Weighted Anderson clusters for the spin-½ Heisenberg J₁–J₃ chain

Each site n ∈ ℤ has a spin Sₙ of length ½ (ħ = 1), and

H = Σₙ [−Sₙ·Sₙ₊₁ + 0.75 Sₙ·Sₙ₊₃].

Bound the ground-state energy per site, e, by sharing each coupling among its copies in a finite cluster, equally and then optimally.

Gaps come from the printed, rounded bounds.

If the translates of K add up to H, then e is at least K's lowest level. All bounds are verified and rounded outwards. On S₁…S₄, equal shares give

K = −(1/3) (S₁·S₂ + S₂·S₃ + S₃·S₄) + (3/4) S₁·S₄.

For total spin 1, with S₁ + S₂ and S₁ + S₂ + S₃ of lengths (0, ½), (1, ½) or (1, 3/2), the matrix is [[1/6, −7√3/48, −√6/8], [−7√3/48, 17/72, −17√2/72], [−√6/8, −17√2/72, −49/144]]. The sectors of K begin at (3 − 2√129)/48 ≈ −0.411 for total spin 0 (2 multiplets), −(5 + 2√185)/48 ≈ −0.671 for 1 (3) and −0.0625 for 2 (1). So e ≥ −0.671.

The lowest multiplet has ⟨S₁·S₂⟩ = 0.07, ⟨S₂·S₃⟩ = 0.23 and ⟨S₃·S₄⟩ = 0.07. To first order, moving part of a negative coupling to a copy with a lower mean raises the level. Optimizing and rounding gives

K = −0.45 S₁·S₂ − 0.1 S₂·S₃ − 0.45 S₃·S₄ + 0.75 S₁·S₄.

For total spin 1, with S₁ + S₂ and S₁ + S₂ + S₃ of lengths (0, ½), (1, ½) or (1, 3/2), the matrix is [[9/40, −7√3/80, −√6/8], [−7√3/80, 1/10, −11√2/40], [−√6/8, −11√2/40, −21/80]]. The sectors of K begin at (5 − 2√727)/80 ≈ −0.612 for total spin 0, −(13 + 2√370)/80 ≈ −0.6434 for 1 and −0.0625 for 2. So e ≥ −0.644. This cluster's −0.642 in the table below uses the shares before rounding.

Matrix-product states of bond dimension χ give e ≤ −0.347 (χ = 2), −0.399 (χ = 4), −0.420 (χ = 8), −0.425 (χ = 16), −0.428 (χ = 32) and −0.429 (χ = 48). The table has each cluster's lower bound with equal shares, that level's total spin, and the bound with optimized shares. A gap is the distance to −0.429 as a fraction of |e| ≈ 0.429.

cluster | states | equal shares | total spin | gap | optimized | gap | time
S₁…S₄ | 16 | −0.671 | 1 | 56% | −0.642 | 50% | 0.01 s
S₁…S₅ | 32 | −0.633 | ½ | 48% | −0.632 | 47% | 0.01 s
S₁…S₆ | 64 | −0.639 | 0 | 49% | −0.632 | 47% | 0.02 s
S₁…S₇ | 128 | −0.552 | ½ | 29% | −0.492 | 15% | 0.03 s
S₁…S₈ | 256 | −0.514 | 1 | 20% | −0.480 | 12% | 0.1 s
S₁…S₉ | 512 | −0.486 | 3/2 | 13% | −0.473 | 10% | 0.2 s
S₁…S₁₀ | 1024 | −0.485 | 1 | 13% | −0.470 | 9.6% | 0.4 s
S₁…S₁₁ | 2048 | −0.487 | ½ | 14% | −0.467 | 8.9% | 0.8 s
S₁…S₁₂ | 4096 | −0.494 | 0 | 15% | −0.467 (unconverged) | 8.9% | 5 s
S₁…S₁₃ | 8192 | −0.479 | ½ | 12% | −0.455 | 6.1% | 2 s
S₁…S₁₄ | 16384 | −0.471 | 1 | 9.8% | −0.451 | 5.1% | 5 s

So −0.451 ≤ e ≤ −0.429. The lower bound comes from the row S₁…S₁₄, by a separate certificate that is not printed. Optimized, S₁…S₁₀ already beats the −0.471 of 14 spins with equal shares. On S₁…S₁₁ optimizing gains 0.020. With the rest kept equal, reweighting Sₙ·Sₙ₊₁ alone recovers 13% of the unrounded gain; Sₙ·Sₙ₊₃ alone, 77% (separate gains need not add up).

On S₁…S₁₄, the rounded shares below, listed from left to right, prove e ≥ −0.452. This cluster's −0.451 in the table above uses the shares before rounding. At the optimum, some state of the lowest level gives all copies of a term one mean. The means are uncertified.

term | copies' means at equal shares | new shares | common mean at the optimum | trial state
Sₙ·Sₙ₊₁ | 0.18, 0.13, 0.08, 0.14, 0.12, 0.11, 0.16, 0.11, 0.12, 0.14, 0.08, 0.13, 0.18 | −0.02, −0.03, −0.05, −0.1, −0.1, −0.13, −0.14, −0.12, −0.11, −0.1, −0.05, −0.03, −0.02 | 0.127 | 0.126
Sₙ·Sₙ₊₃ | −0.51, −0.52, −0.61, −0.38, −0.35, −0.26, −0.35, −0.38, −0.61, −0.52, −0.51 | 0.05, 0.05, 0.03, 0.11, 0.11, 0.05, 0.11, 0.11, 0.03, 0.05, 0.05 | −0.431 | −0.404

Periodic rings have the uncertified energies per site −0.4346 for 14 sites (inside [−0.451, −0.429]), −0.4110 for 15 (above) and −0.3991 for 16 (above).

With coupling J on Sₙ·Sₙ₊₃, the cluster S₁…S₄ has these rounded best shares. The upper bounds use χ ≤ 16.

J | equal-share bound | shares of Sₙ·Sₙ₊₁ | e ≥ | e ≤
0.375 | −0.402 | −0.4, −0.2, −0.4 | −0.394 | −0.281
1.125 | −0.946 | −0.47, −0.06, −0.47 | −0.904 | −0.577
1.5 | −1.224 | −0.475, −0.05, −0.475 | −1.174 | −0.733
2.25 | −1.782 | −0.48, −0.04, −0.48 | −1.723 | −1.049